A quantum dot of eleven unit cubes in three layers

Layer 1:
· A B
C D ·
E · ·

Layer 2:
· · ·
F G ·
H I ·

Layer 3:
· · ·
· J ·
· K ·

Layers are stacked along z, with x to the right and y up the page. Bound the lowest eigenvalue λ of the continuum −∇² in the union of A to K, with ψ = 0 on its surface. How is the kinetic energy shared between the directions?

Bounds, including the ranges in percent, are rounded outwards (lower ones down, upper ones up). Gaps and those ranges come from the printed bounds.

Enlarging the dot lowers λ, so the enclosing 3×3×3 box gives λ ≥ π²(1/9 + 1/9 + 1/9) ≥ 3.289. The ball of the same volume 11, with a radius just under 1.3797, lies lower too (Faber–Krahn), so λ ≥ π²/1.3797² ≥ 5.184. Along a wall-to-wall chord of length ℓ, the kinetic energy is at least π²/ℓ² per unit probability. Summed over the axis-parallel chords through a point, 1/ℓ² is 1/9 + 1/4 + 1/4 = 11/18 in D and G; 1/4 + 1/4 + 1/4 = 3/4 in C, F, H and I; 1/9 + 1/4 + 1 = 49/36 in J; 1/4 + 1/4 + 1 = 3/2 in A, E and K; 1/4 + 1 + 1 = 9/4 in B. So λ ≥ 11π²/18 ≥ 6.031.

A plane section, which costs at least its own lowest level (certified separately), can replace two of the chords. Each cube then pays for its section and for the chord normal to it.

normal | sections and their lower bounds | a cheapest cube | λ ≥
x | ADGIJK 4.66; CEFH 4.93; B 19.73 | A: 4.66 + π²/4 | 7.12
y | CDFGJ 4.69; EHIK 8.58; AB 12.33 | C: 4.69 + π²/4 | 7.15
z | FGHI 4.93; ABCDE 8.12; JK 12.33 | G: 4.93 + π²/9 | 6.02

The inscribed 2×1×2 box CDFG gives λ ≤ 3π²/2 ≤ 14.81. A better trial state mixes the normalized ground states of four boxes, each extended by zero: u₁ on CDFG (2×1×2, level 14.81), u₂ on CEFH (1×2×2, level 14.81), u₃ on FGHI (2×2×1, level 14.81) and u₄ on GIJK (1×2×2, level 14.81). Where they overlap, (∫uᵢuⱼ, ∫∇uᵢ·∇uⱼ) is (0.360, 2.67) for u₁u₂, u₁u₃, u₂u₃ and u₃u₄; (0.114, 0.283) for u₁u₄. These are rounded to the safe side, and ψ = 9u₁ + 8u₂ + 10u₃ + 7u₄ has ∫ψ² ≥ 533.004 and ∫|∇ψ|² ≤ 6055.878, so λ ≤ 11.37.

Hersch's method gives each shared face its own number p, and adds p∫ψ² over that face to the energy on one side and −p∫ψ² on the other, which changes nothing in total. Each cube then separates into intervals with these Robin coefficients at their ends (∞ at walls), and λ is at least the lowest cube's level. The table gives each interval's two coefficients and its ground state, with rounded constants and coordinates measured within the cube, and adds up the exact levels, each rounded down.

cube | x ends: ground state | y | z | level ≥
A | (∞, 3.3): sin(2.49x) | (−2.7, ∞): sinh(2.67(1−y)) | (∞, ∞): sin(πz) | 6.22 − 7.16 + 9.86 = 8.92
B | (−3.3, ∞): sinh(3.29(1−x)) | (∞, ∞): sin(πy) | (∞, ∞): sin(πz) | −10.83 + 9.86 + 9.86 = 8.89
C | (∞, 0.4): sin(1.79x) | (1.1, ∞): sin(2.06(1−y)) | (∞, −0.6): sin(1.05z) | 3.20 + 4.24 + 1.10 = 8.54
D | (−0.4, ∞): sin(1.26(1−x)) | (∞, 2.7): sin(2.41y) | (∞, −0.6): sin(1.05z) | 1.59 + 5.81 + 1.10 = 8.50
E | (∞, ∞): sin(πx) | (∞, −1.1): sinh(0.553y) | (∞, −1.3): sinh(0.978z) | 9.86 − 0.31 − 0.96 = 8.59
F | (∞, −0.3): sin(1.35x) | (0.4, ∞): sin(1.79(1−y)) | (0.6, ∞): sin(1.88(1−z)) | 1.82 + 3.20 + 3.53 = 8.55
G | (0.3, ∞): sin(1.74(1−x)) | (0.7, ∞): sin(1.92(1−y)) | (0.6, 1.9): cos(1.36z − 0.41) | 3.03 + 3.68 + 1.85 = 8.56
H | (∞, 0): sin(πx/2) | (∞, −0.4): sin(1.26y) | (1.3, ∞): sin(2.12(1−z)) | 2.46 + 1.59 + 4.49 = 8.54
I | (0, ∞): cos(πx/2) | (∞, −0.7): sin(0.921y) | (∞, 2.1): sin(2.31z) | 2.46 + 0.84 + 5.33 = 8.63
J | (∞, ∞): sin(πx) | (−0.2, ∞): sin(1.43(1−y)) | (−1.9, ∞): sinh(1.80(1−z)) | 9.86 + 2.05 − 3.24 = 8.67
K | (∞, ∞): sin(πx) | (∞, 0.2): sin(1.69y) | (−2.1, ∞): sinh(2.03(1−z)) | 9.86 + 2.85 − 4.12 = 8.59

Hence λ ≥ 8.50, set by D, which beats the planes' 7.15. Subdividing tightens this. Each row below uses the optimal p on its grid for the lower bound, and Rayleigh–Ritz with piecewise triquadratic functions for the upper one. Graded parts grow as 1:3:5 from both ends.

parts per side | numbers p | functions | lower | upper | gap/upper | time
1 | 14 | 29 | 8.58 | 10.23 | 16% | 7 ms
2 equal | 188 | 435 | 9.11 | 9.99 | 8.8% | 30 ms
4 equal | 1808 | 4487 | 9.47 | 9.91 | 4.4% | 0.4 s
4 graded | 1808 | 4487 | 9.57 | 9.88 | 3.1% | 0.3 s
6 graded | 6444 | 16379 | 9.70 | 9.86 | 1.6% | 3.3 s

Let T be the ground state's kinetic energy along one axis. Multiplying that term by t is the same as dividing lengths along the axis by √t, and the new level is at most 9.86 + (t − 1)T.

axis | t | lower | upper | hence
x | 0.64 | 8.24 | 8.51 | T ≤ 4.50
x | 1.44 | 11.00 | 11.32 | T ≥ 2.59
y | 0.64 | 8.32 | 8.58 | T ≤ 4.28
y | 1.44 | 10.89 | 11.22 | T ≥ 2.34
z | 0.64 | 8.40 | 8.64 | T ≤ 4.06
z | 1.44 | 10.78 | 11.13 | T ≥ 2.09

With 9.70 ≤ λ ≤ 9.86, T is 26% to 47% of λ along x (the best trial state has 35.5%), 23% to 45% of λ along y (the best trial state has 33.2%) and 21% to 42% of λ along z (the best trial state has 31.3%).